Casimir inequalities for a spin-½ Heisenberg strip with four sites, one triangle and one pendant spin per cell

Each cell n ∈ ℤ has spins aₙ, bₙ, cₙ and dₙ of length ½ (ħ = 1), and

H = Σₙ [2 (aₙ·bₙ + cₙ·dₙ) + aₙ·cₙ + bₙ·cₙ + cₙ·aₙ₊₁].

Bound the ground-state energy per cell, e, in exact rationals by adding angular momenta.

Bounds and percentage ranges are rounded outwards (lower ends down, upper ends up). The gap and percentages come from the printed bounds.

Averaged over n, let x = ⟨aₙ·bₙ⟩, y = ⟨aₙ·cₙ⟩, z = ⟨bₙ·cₙ⟩, u = ⟨cₙ·dₙ⟩ and v = ⟨cₙ·aₙ₊₁⟩, so that e = 2x + y + z + 2u + v. A block here is two groups of spins, with one coupling inside each and one between them. The pairs in a group of total length A add up to [A(A + 1) − Σs(s + 1)]/2, and groups of lengths A ≥ B have a scalar product in [−B(A + 1), AB]. A block's lowest level is a linear inequality on the means, and a linear program combines these.

Single bonds give x ≥ −3/4, y ≥ −3/4, z ≥ −3/4, u ≥ −3/4 and v ≥ −3/4, so e ≥ −3/2 − 3/4 − 3/4 − 3/2 − 3/4 = −21/4 = −5.25.

Blocks of three spins:
- (a₁ + b₁ + c₁)² ≥ 3/4 (spin ½ or more) puts its three pairs' sum at or above (3/4 − 3×3/4)/2, so x + y + z ≥ −3/4 (the last optimum had −9/4).
- c₁·(d₁ + a₂) ≥ −½×(1 + 1), so u + v ≥ −1 (was −3/2).
Then e = x + (x + y + z) + u + (u + v) ≥ −3/4 − 3/4 − 3/4 − 1 = −13/4 = −3.25. An optimal point is x = −3/4, y = −1/4, z = 1/4, u = −3/4, v = −1/4. Such blocks of four, five or six gain nothing in x, y, z, u and v alone.

All two-group blocks of up to six among seven consecutive spins (ordered a₁, b₁, c₁, d₁, a₂, …), with 24 unknowns, stay at −13/4.

From above, take products of blocks in which two groups at full length are coupled to their least total spin. The projection theorem gives the moments, and a bond between blocks has their product. Periods of 1 and 2 cells were searched.
- Single spins, repeated every cell: point a₁, d₁ up and b₁, c₁ down. Then x = −1/4, y = −1/4, z = 1/4, u = −1/4 and v = −1/4, so e ≤ −5/4 = −1.25.
- Pairs, repeated every cell: couple a₁ with b₁ to a singlet, so that ⟨a₁·b₁⟩ = −3/4; likewise c₁ with d₁. Then x = −3/4, y = 0, z = 0, u = −3/4 and v = 0, so e ≤ −3.
- Up to five spins: nothing lower was found.

Numerically, locally translation-invariant density matrices on 11 spins certify e ≥ −3.05420 (1 s for the best cluster tried), and a matrix-product state of bond dimension 8 certifies e ≤ −3.05419 (0.3 s). The gap between the rational bounds −13/4 and −3 is 0.250, about 8.2% of |e| ≈ 3.05419. By the numerical bounds, the rational lower bound's own error is 78 to 79% of that gap.

The matrix-product state has x = −0.7343, y = 0.0003, z = −0.0034, u = −0.7340 and v = −0.1145 (uncertified). Its excess over −13/4 is the sum of each inequality's slack times its multiplier:

inequality | slack | multiplier | product
x ≥ −3/4 | 0.0157 | 1 | 0.0157
x + y + z ≥ −3/4 | 0.0126 | 1 | 0.0126
u ≥ −3/4 | 0.0160 | 1 | 0.0160
u + v ≥ −1 | 0.1515 | 1 | 0.1515

These products, from the rounded means, add up to 0.1958.

With coupling J on the y, z and v bonds, e = 2x + Jy + Jz + 2u + Jv. Other blocks then matter too:
- c₁·(a₁ + b₁ + a₂) ≥ −½×(3/2 + 1), so y + z + v ≥ −5/4.

J | optimal x, y, z, u, v | e ≥
0 to 2 | −3/4, 1/4, −1/4, −3/4, −1/4 | −3 − (1/4)J
2 to 8 | −1/4, −1/4, −1/4, −1/4, −3/4 | −1 − (5/4)J